Two electrons in an elliptic quantum dot in a magnetic field

Two electrons in a trap with frequencies 1 and 2.5, and a magnetic field of cyclotron frequency 1, have the relative Hamiltonian H = p² + ¼[1.25x² + 6.5y²] − 0.5L + λ/r on ℝ², in oscillator units, with λ = 6 and L the angular momentum. E₁ ≤ E₂ ≤ … are its triplet levels that are odd under inversion.

Bounds, including ρ, are rounded outwards (lower ones down, upper ones up), and the starting bound on E₉ is lowered by a further 0.001. Gaps come from the printed numbers.

At λ = 0 the modes have frequencies ½[√(3.5² + 1²) ∓ √(1.5² + 1²)], so the levels 0.918640(i + ½) + 2.721415(j + ½), with i + j odd, begin with 2.7387 at (1, 0), 4.5414 at (0, 1), 4.5759 at (3, 0), 6.3787 at (2, 1), 6.4132 at (5, 0), 8.1815 at (1, 2), 8.2160 at (4, 1), 8.2505 at (7, 0) and 9.9843 at (0, 3). The tangent 6/r ≥ 9/2.5 − 3r²/2.5³ takes 0.7680 off each squared trap frequency, leaving modes 0.4417 and 2.5532. So E₁ ≥ 5.539 from 3.6000 + 1.5 × 0.4417 + 0.5 × 2.5532 and E₂ ≥ 6.422 from 3.6000 + 3.5 × 0.4417 + 0.5 × 2.5532.

Trial functions are rᵏ exp(ilθ) exp(−0.425r²), with θ the angle from the x axis and |l| ≤ k ≤ D. H sends rᵏ to (l² − k²)rᵏ⁻² + λrᵏ⁻¹ + (1.7k + 1.7 − 0.5l)rᵏ + (0.9025 − 1.3125 cos²θ)rᵏ⁺², and between l = −1, 1 and 3, cos²θ has diagonal 1/2, 1/2, 1/2 and couplings 1/4 and 1/4.

Levels rise with λ, and if Eₙ₊₁ ≥ ρ, a state with mean η < ρ and variance σ² proves Eₙ ≥ η − σ²/(ρ − η). So start from E₉ ≥ 9.983, and raise λ while the Ritz value of E₈ (D = 28) stays under that.
λ | Ritz values just below η | η − σ²/(ρ − η) | from here on
3.1 | 7.81, 8.04, 9.43, 9.65 | 9.9060 − (1.0×10⁻⁵)/(9.983 − 9.9060) | E₈ ≥ 9.905
3.6 | 7.20, 8.04, 8.30, 9.62 | 9.8688 − (3.5×10⁻⁵)/(9.905 − 9.8688) | E₇ ≥ 9.867
4.1 | 6.66, 7.49, 8.26, 8.56 | 9.8134 − (9.2×10⁻⁵)/(9.867 − 9.8134) | E₆ ≥ 9.811
6 | 6.01, 7.50, 8.48, 9.08 | 9.5442 − (1.6×10⁻⁷)/(9.811 − 9.5442) | E₅ ≥ 9.544
6 | 6.01, 7.50, 8.48 | 9.0816 − (1.1×10⁻⁵)/(9.544 − 9.0816) | E₄ ≥ 9.081

At λ = 6, take ρ = 9.081. On the lowest three Ritz vectors, each negative eigenvalue μ of H − ρ against (H − ρ)² gives one of Lehmann's lower bounds ρ + 1/μ, from E₃ down. E₁'s gap is relative to its Coulomb shift 3.27.
D | functions | E₃ | E₂ | E₁ | σ² for E₁ | gap | time
4 | 12 | [6.34, 8.94] | [4.85, 8.79] | [−15.28, 6.32] | 1.0 | 661% | 9 ms
6 | 24 | [7.65, 8.59] | [6.58, 8.04] | [5.61, 6.10] | 0.41 | 15% | 20 ms
8 | 40 | [8.24, 8.51] | [7.04, 7.70] | [5.959, 6.033] | 0.14 | 2.3% | 20 ms
12 | 84 | [8.439, 8.482] | [7.426, 7.521] | [6.0102, 6.0131] | 0.0081 | 0.089% | 40 ms
16 | 144 | [8.4711, 8.4778] | [7.4994, 7.5055] | [6.012312, 6.012399] | 0.00026 | 0.0027% | 80 ms
24 | 312 | [8.477444, 8.477461] | [7.5047808, 7.5047868] | [6.012382988, 6.012383025] | 1.1×10⁻⁷ | 1.1×10⁻⁶% | 0.21 s
For E₁ alone, ρ = 6.422 would have served too. E₁'s trial state has weights 0.0013, 0.0190, 0.1695, 0.4613, 0.2568, 0.0736, 0.0153, 0.0026, 0.0004 in l = −5, −3, −1, 1, 3, 5, 7, 9, 11, and under 0.0001 in each other l.